Confinement by zero-point motion across flat valleys

A particle in four dimensions has H = −∇² + V with V = 8x²y² + 2x²u² + 8y²z² + y²u²/2 + 2z²u² (ħ²/2m = 1). E₀ is its lowest energy. V vanishes along every axis. Show that the spectrum is discrete all the same, and enclose E₀.

Bounds are rounded outwards (lower ones down, upper ones up), and the constant 1.018 is rounded down. Percentage gaps come from the rounded numbers as printed.

Split each term 2kx²y² of V into equal halves. One borrows a share s of y's kinetic energy, with −s∂²/∂y² + kx²y² ≥ √(sk)|x|, and the other borrows likewise from x. What is left separates, and −μ∂²/∂x² + g|x| ≥ 1.018(μg²)^(1/3) by the first zero of Ai′. That operator has a discrete spectrum, so H has too.

Let x lend 1/4, y lend 9/64, z lend 1/4 and u lend 9/64 to each term that contains it. Then
  x: μ = 1 − 2(1/4) = 1/2, g = √((9/64)·4) + √((9/64)·1) = 3/4 + 3/8 = 9/8, μg² = 81/128
  y: μ = 1 − 3(9/64) = 37/64, g = √((1/4)·4) + √((1/4)·4) + √((9/64)·(1/4)) = 1 + 1 + 3/16 = 35/16, μg² = 45325/16384
  z: μ = 1 − 2(1/4) = 1/2, g = √((9/64)·4) + √((9/64)·1) = 3/4 + 3/8 = 9/8, μg² = 81/128
  u: μ = 1 − 3(9/64) = 37/64, g = √((1/4)·1) + √((9/64)·(1/4)) + √((1/4)·1) = 1/2 + 3/16 + 1/2 = 19/16, μg² = 13357/16384
so E₀ ≥ 1.018[(81/128)^(1/3) + (45325/16384)^(1/3) + (81/128)^(1/3) + (13357/16384)^(1/3)] > 4.12.

Upper bound. Let ψ² be Gaussian with variances (α, β, δ, ε) and mean 0, so that its kinetic energy is 1/(4α) + 1/(4β) + 1/(4δ) + 1/(4ε). Here ⟨V⟩ = 8αβ + 2αε + 8βδ + βε/2 + 2δε. With α = 1/4, β = 1/4, δ = 1/4 and ε = 1/2, E₀ ≤ (1 + 1 + 1 + 1/2) + (1/2 + 1/4 + 1/2 + 1/16 + 1/4) = 81/16 < 5.07.

So 4.12 ≤ E₀ ≤ 5.07, a gap of 19% of the upper bound.